Casimir bounds for a Heisenberg magnet on an infinite decorated chain of three sites per cell

Site i has spin sᵢ and spin vector Sᵢ (ħ = 1). H is the sum of h over all shifts of the site numbers by multiples of 3. Enclose the ground-state energy per cell, e₀, for
  (a) h = S₁·S₂ + 2S₁·S₃ + 2S₁·S₄ + S₂·S₄ + 3S₂·S₅ + S₃·S₅, with all spins 5/2
  (b) h = S₁·S₂ + 4S₁·S₃ + S₁·S₄ + 4S₂·S₄ + S₂·S₅ + S₃·S₅, with all spins 1/2
  (c) h = 2S₁·S₂ + 4S₁·S₃ + S₁·S₄ + S₂·S₄ + S₂·S₅ + S₃·S₅, with spin 1 on site 1; 1/2 on sites 2 and 3

Bounds are rounded outwards (lower ones down, upper ones up). Percentages come from the rounded numbers as printed.

(a) Giving each term its own lowest eigenvalue, e₀ ≥ −175/2. Larger blocks can do better, and the addition of angular momenta solves some of them. Translates of a term count as the same term.

If the spins of two groups of sites add up to p ≥ q, the scalar product of their spin vectors is at least −q(p + 1). Allowing stars (a site with some of its neighbours), write h as the sum of the left sides in
  S₁·S₃ ≥ −(5/2)·(7/2) = −35/4
  S₄·(S₁ + S₂ + S₅ + S₆ + S₇) ≥ −(5/2)·(27/2) = −135/4
  (1/2)S₅·(S₂ + S₈) ≥ −(1/2)·(5/2)·6 = −15/2
  S₅·(S₂ + S₃ + S₈) ≥ −(5/2)·(17/2) = −85/4
The shared terms add up: 1 + 1 = 2 for S₁·S₃; 1·2 = 2 for S₁·S₄; (1/2)·2 + 1·2 = 3 for S₂·S₅. So e₀ ≥ −285/4 = −71.25.

Over all pairs of a group with total spin S, Σ Sᵢ·Sⱼ = [S(S+1) − Σ sᵢ(sᵢ+1)]/2. Allowing fully connected groups, write h as the sum of the left sides in
  S₁·S₃ ≥ −35/4
  S₄·(S₁ + S₆ + S₇) ≥ −85/4
  S₅·(S₂ + S₃ + S₈) ≥ −85/4
  S₂·S₄ + S₂·S₅ + S₄·S₅ ≥ (3/4 − 3·(35/4))/2 = −51/4
Here 1 + 1 = 2 for S₁·S₃; 1·2 = 2 for S₁·S₄; 1·2 + 1 = 3 for S₂·S₅. So e₀ ≥ −64. Allowing bipartite blocks (two groups with every bond between them) gains nothing.

For an upper bound, take the state, repeated every six sites, with
  S₁ᶻ = S₅ᶻ = S₆ᶻ = 5/2, S₂ᶻ = S₃ᶻ = S₄ᶻ = −5/2
A bond between separate factors of the state gives ⟨Sᵢᶻ⟩⟨Sⱼᶻ⟩. Two cells give e₀ ≤ [(5/2)·(−5/2) + 2·(5/2)·(−5/2) + 2·(5/2)·(−5/2) + (−5/2)·(−5/2) + 3·(−5/2)·(5/2) + (−5/2)·(5/2) + (−5/2)·(5/2) + 2·(−5/2)·(5/2) + 2·(−5/2)·(5/2) + (5/2)·(5/2) + 3·(5/2)·(−5/2) + (5/2)·(−5/2)]/2 = −50.

Hence −64 ≤ e₀ ≤ −50, a gap of 28% of the trial energy's depth below the spectrum's mean (at 0).

(b) Term by term, e₀ ≥ −9.

Allowing stars, write h as the sum of the left sides in
  3S₄·(S₂ + S₆) ≥ −3·(1/2)·2 = −3
  (1/2)S₄·(S₁ + S₂ + S₅ + S₆ + S₇) ≥ −(1/2)·(1/2)·(7/2) = −7/8
  (1/2)S₅·(S₂ + S₃ + S₄ + S₇ + S₈) ≥ −7/8
  (1/2)S₃·(S₁ + S₅) ≥ −(1/2)·(1/2)·2 = −1/2
Here 3 + 1/2 + 1/2 = 4 for S₂·S₄, S₁·S₃; (1/2)·2 = 1 for S₁·S₄, S₂·S₅; 1/2 + 1/2 = 1 for S₁·S₂, S₃·S₅. So e₀ ≥ −21/4 = −5.25.

Allowing fully connected groups, write h as the sum of the left sides in
  (5/2)S₄·(S₂ + S₆) ≥ −(5/2)·(1/2)·2 = −5/2
  (1/2)S₄·(S₁ + S₂ + S₆ + S₇) ≥ −(1/2)·(1/2)·3 = −3/4
  S₃·(S₁ + S₅) ≥ −(1/2)·2 = −1
  S₂·S₄ + S₂·S₅ + S₄·S₅ ≥ (3/4 − 3·(3/4))/2 = −3/4
Here 5/2 + 1/2 + 1 = 4 for S₂·S₄, S₁·S₃; (1/2)·2 = 1 for S₁·S₄. So e₀ ≥ −5. Allowing bipartite blocks gains nothing.

For an upper bound, take the state, repeated every six sites, with
  S₂ + S₆ (spin 1) and S₄ coupled to spin 1/2 up, with scalar product −1 and ⟨S₂ᶻ⟩ = ⟨S₆ᶻ⟩ = 1/3, ⟨S₄ᶻ⟩ = −1/6
  S₅ + S₉ (spin 1) and S₇ coupled to spin 1/2 down, with scalar product −1 and ⟨S₅ᶻ⟩ = ⟨S₉ᶻ⟩ = −1/3, ⟨S₇ᶻ⟩ = 1/6
In a group of sites at its largest spin p, Sᵢ acts as sᵢ/p times the group's spin, and an inner bond gives sᵢsⱼ. The moments follow from a rule: if spins p and q are coupled to total spin S with Sᶻ = S, the first has the mean z component [S(S+1) + p(p+1) − q(q+1)]/(2S + 2). Two cells give e₀ ≤ [(1/6)·(1/3) + 4·(−1/2) + (1/6)·(−1/6) + 4·(−1/2) + (1/3)·(−1/3) + (−1/3)·(−1/3) + (−1/6)·(−1/3) + 4·(−1/2) + (−1/6)·(1/6) + 4·(−1/2) + (−1/3)·(1/3) + (1/3)·(1/3)]/2 = −143/36 ≤ −3.9722.

Hence −5 ≤ e₀ ≤ −3.9722, a gap of 26% of the trial energy's depth below the spectrum's mean (at 0). A ring of 12 sites gives −4.372 (uncertified).

(c) Term by term, e₀ ≥ −21/2.

Allowing stars, write h as the sum of the left sides in
  2S₁·S₃ ≥ −2·(1/2)·2 = −2
  S₁·(S₂ + S₃) ≥ −1·2 = −2
  (1/2)S₄·(S₁ + S₂ + S₅ + S₆ + S₇) ≥ −(1/2)·1·(9/2) = −9/4
  (1/2)S₅·(S₂ + S₃ + S₄ + S₇ + S₈) ≥ −(1/2)·(1/2)·(9/2) = −9/8
  (1/2)S₃·(S₁ + S₅) ≥ −(1/2)·(1/2)·(5/2) = −5/8
Here 2 + 1 + 1/2 + 1/2 = 4 for S₁·S₃; 1 + 1/2 + 1/2 = 2 for S₁·S₂; (1/2)·2 = 1 for S₁·S₄, S₂·S₅; 1/2 + 1/2 = 1 for S₂·S₄, S₃·S₅. So e₀ ≥ −8.

Allowing fully connected groups, write h as the sum of the left sides in
  3S₁·S₃ ≥ −3
  (1/2)S₁·(S₂ + S₃) ≥ −(1/2)·1·2 = −1
  (1/2)S₅·(S₂ + S₃ + S₄ + S₈) ≥ −7/8
  (1/2)S₃·(S₁ + S₅) ≥ −5/8
  S₁·S₂ + S₁·S₄ + S₂·S₄ ≥ (3/4 − 2·2 − 3/4)/2 = −2
Here 3 + 1/2 + 1/2 = 4 for S₁·S₃; 1/2 + 1/2 + 1 = 2 for S₁·S₂; (1/2)·2 = 1 for S₂·S₅; 1/2 + 1/2 = 1 for S₃·S₅. So e₀ ≥ −15/2 = −7.5. Allowing bipartite blocks gains nothing.

For an upper bound, take the state, repeated every three sites, with
  S₂ + S₃ (spin 1) and S₁ coupled to spin 0, with scalar product −2
This gives ⟨h⟩ = 2·(−1) + 4·(−1) = −6.

Hence −7.5 ≤ e₀ ≤ −6, a gap of 25% of the trial energy's depth below the spectrum's mean (at 0). A ring of 9 sites gives −6.305.